Ground-state bootstrap of a soft mode with two components

On the whole of ℝ², with ħ = 1, H = ½(p_x² + p_y²) + V and
  V = (x² + y²) − 0.5(x² + y²)² + 0.5(x² + y²)³ − 0.25(x³ − 3xy²) + 0.5x.
Bound the ground energy E₀ on both sides.

Bounds, including derived ones, are rounded outwards (lower ones down, upper ones up). Widths, growth factors and percentages come from the printed numbers, and keep two significant digits.

Expanded, V = 0.5x⁶ + 1.5x⁴y² + 1.5x²y⁴ + 0.5y⁶ − 0.5x⁴ − x²y² − 0.5y⁴ − 0.25x³ + 0.75xy² + x² + y² + 0.5x. The ground state is invariant under y → −y. The partial derivatives of V are
  V_x = 3x⁵ + 6x³y² + 3xy⁴ − 2x³ − 2xy² − 0.75x² + 0.75y² + 2x + 0.5
  V_y = 3x⁴y + 6x²y³ + 3y⁵ − 2x²y − 2y³ + 1.5xy + 2y
Stationarity, ⟨[H, O]⟩ = 0, gives
  O = xp_x: ⟨p_x²⟩ = 3⟨x⁶⟩ + 6⟨x⁴y²⟩ + 3⟨x²y⁴⟩ − 2⟨x⁴⟩ − 2⟨x²y²⟩ − 0.75⟨x³⟩ + 0.75⟨xy²⟩ + 2⟨x²⟩ + 0.5⟨x⟩
  O = yp_y: ⟨p_y²⟩ = 3⟨x⁴y²⟩ + 6⟨x²y⁴⟩ + 3⟨y⁶⟩ − 2⟨x²y²⟩ − 2⟨y⁴⟩ + 1.5⟨xy²⟩ + 2⟨y²⟩
  O = p_x: 3⟨x⁵⟩ + 6⟨x³y²⟩ + 3⟨xy⁴⟩ − 2⟨x³⟩ − 2⟨xy²⟩ − 0.75⟨x²⟩ + 0.75⟨y²⟩ + 2⟨x⟩ + 0.5 = 0
So E₀ = ⟨ε⟩, with ε = 2x⁶ + 6x⁴y² + 6x²y⁴ + 2y⁶ − 1.5x⁴ − 3x²y² − 1.5y⁴ − 0.625x³ + 1.875xy² + 2x² + 2y² + 0.75x.

Every state has ⟨O†O⟩ ≥ 0, and the ground state also has ⟨O†[H, O]⟩ ≥ 0, as O cannot lower its energy. For O = ∂_x + W, with a polynomial W, these are ⟨P⟩ ≥ 0 and ⟨N⟩ ≥ 0, where
  P = xV_x + W² − W_x, N = ½V_xx − 2WV_x + 0.5|∇W|², and likewise in the other variables.

From below:
  O = ∂_x + 0.3 + 1.5x − 0.2x² + 0.1y² + 0.3x³ + 0.3xy²: P₁ = 3.09x⁶ + 6.18x⁴y² + 3.09x²y⁴ − 0.12x⁵ − 0.06x³y² + 0.06xy⁴ − 1.06x⁴ − 1.14x²y² + 0.01y⁴ − 1.17x³ + 1.23xy² + 3.23x² − 0.24y² + 1.8x − 1.41
  O = ∂_y + 1.5y + 0.2xy + 0.3x²y + 0.3y³: P₂ = 3.09x⁴y² + 6.18x²y⁴ + 3.09y⁶ + 0.12x³y² + 0.12xy⁴ − 1.06x²y² − 1.1y⁴ + 2.1xy² − 0.3x² + 3.35y² − 0.2x − 1.5
  ε − 0.498P₁ − 0.481P₂ + 0.004V_x = 0.46118x⁶ + 1.43607x⁴y² + 1.4886x²y⁴ + 0.51371y⁶ + 0.07176x⁵ − 0.00384x³y² − 0.0756xy⁴ − 0.97212x⁴ − 1.92242x²y² − 0.97588y⁴ − 0.05034x³ + 0.24436xy² + 0.53276x² + 0.51117y² − 0.0422x + 1.42568
This equals 1.42 + Σ vᵀGv, where the positive pivots of G's Gaussian elimination show that it is a sum of squares:
  v = (xy², x³, x², x, 1), G = [0.7526, 0.564035, 0.06078, −0.62016, 0.02598; 0.564035, 0.46118, 0.03588, −0.491, 0.0193; 0.06078, 0.03588, 0.00988, −0.04447, 0.00159; −0.62016, −0.491, −0.04447, 0.52958, −0.0211; 0.02598, 0.0193, 0.00159, −0.0211, 0.00568], pivots ≈ 0.75, 0.038, 0.0025, 3.0×10⁻⁴, 0.0047
  v = (y³, x²y, xy, y), G = [0.51371, 0.368, −0.0378, −0.48794; 0.368, 0.308, −0.0627, −0.385; −0.0378, −0.0627, 0.0879, 0.0962; −0.48794, −0.385, 0.0962, 0.51117], pivots ≈ 0.51, 0.044, 0.057, 0.0014
Hence E₀ ≥ 1.42.

From above:
  O = ∂_x + 2.9x: N₃ = −17.4x⁶ − 34.8x⁴y² − 17.4x²y⁴ + 19.1x⁴ + 20.6x²y² + 1.5y⁴ + 4.35x³ − 4.35xy² − 14.6x² − y² − 3.65x + 5.205
  O = ∂_y + 2.9y: N₄ = −17.4x⁴y² − 34.8x²y⁴ − 17.4y⁶ + 1.5x⁴ + 20.6x²y² + 19.1y⁴ − 8.7xy² − x² − 14.6y² + 0.75x + 5.205
  −ε − 0.2N₃ − 0.2N₄ + 0.1V_x = 1.48x⁶ + 4.44x⁴y² + 4.44x²y⁴ + 1.48y⁶ + 0.3x⁵ + 0.6x³y² + 0.3xy⁴ − 2.62x⁴ − 5.24x²y² − 2.62y⁴ − 0.445x³ + 0.535xy² + 1.045x² + 1.195y² + 0.03x − 2.032
This equals −2.38 + Σ vᵀGv:
  v = (xy², x³, y², x², x, 1), G = [2.4692, 1.286, 0.15, 0.2958, −1.428, 0.2593; 1.286, 1.48, 0.0042, 0.15, −1.469, −0.0566; 0.15, 0.0042, 0.236, 0.23, 0.0082, −0.184; 0.2958, 0.15, 0.23, 0.318, −0.1659, −0.2265; −1.428, −1.469, 0.0082, −0.1659, 1.498, 0.015; 0.2593, −0.0566, −0.184, −0.2265, 0.015, 0.348], pivots ≈ 2.5, 0.81, 0.22, 0.079, 0.011, 0.027
  v = (y³, x²y, y), G = [1.48, 0.9854, −1.428; 0.9854, 1.868, −1.422; −1.428, −1.422, 1.563], pivots ≈ 1.5, 1.2, 0.0019
Hence E₀ ≤ 2.38.

Give weight 1 to x and y and weight 3 to each momentum. Both conditions, for all O up to a total weight, and stationarity, for products of two such O, form a semidefinite program in the moments. Its least and greatest ⟨H⟩ bound E₀, and its duals are checked exactly. The width between the bounds is relative to the zero-point energy, E₀ − min V ≈ 1.61.

constraints | free moments | lower | upper | width | seconds
⟨V⟩ with position moments only | 15 | −0.0606 | none | — | 0.02
weight 3, without ⟨O†[H, O]⟩ ≥ 0 | 14 | 1.446 | none | — | 0.03
weight 3 (12 operators) | 19 | 1.446 | 2.03 | 0.36 | 0.06
weight 4 (21 operators) | 34 | 1.517 | 1.589 | 0.045 | 0.1
weight 5 (33 operators) | 52 | 1.54485 | 1.5489 | 0.0025 | 0.3
weight 6 (51 operators) | 70 | 1.545602 | 1.54580 | 1.2×10⁻⁴ | 0.8
weight 7 (75 operators) | 97 | 1.54565301 | 1.54565336 | 2.2×10⁻⁷ | 2

Trial states give E₀ ≤ 1.5555 (Hartree product) and E₀ ≤ 1.54565312 (44 oscillator states a variable). The bootstrap's upper bound passes the first at weight 5.

With constraints left out at weight 5, each bound's distance from the opposite end of the best interval, [1.54565301, 1.54565312], grows by the factor in brackets:

restriction | lower | upper
momenta appear in no product | 1.535 (×13) | 1.98 (×130)
⟨O†O⟩ only without momenta | 1.05 (×620) | 1.77 (×69)
⟨O†[H, O]⟩ ≥ 0 only to weight 4, stationarity kept | 1.5443 (×1.7) | 1.565 (×6.0)
⟨O†O⟩ only to weight 4 | 1.520 (×32) | 1.586 (×12)
no O of weight 5 acts on x | 1.529 (×21) | 1.576 (×9.3)

The same constraints bound other means. The further columns are uncertified.

mean of | certified at weight 5 | a loose optimum at weight 3, without ⟨O†[H, O]⟩ ≥ 0 | Hartree product state
x | [−0.1340, −0.1315] | −0.14 | −0.13
x² | [0.2690, 0.2712] | 0.28 | 0.27
y² | [0.2630, 0.2650] | 0.28 | 0.26
x²y² | [0.06525, 0.06601] | 0.081 | 0.069
x⁴ | [0.1944, 0.1966] | 0.24 | 0.19
p_x² | [1.0235, 1.0278] | 0.96 | 1.04

The covariance of x² and y² is in [−0.0067, −0.0047], so they are anticorrelated. The variance of y is at least 0.263, so the dipole sum rule makes its polarizability at least 4 × 0.263² ≥ 0.276. A Gaussian with variances 0.23 and 0.24, centred at (−0.12, 0), gives E₀ ≤ 1.5940, above the best upper bound by 3.0% of the zero-point energy.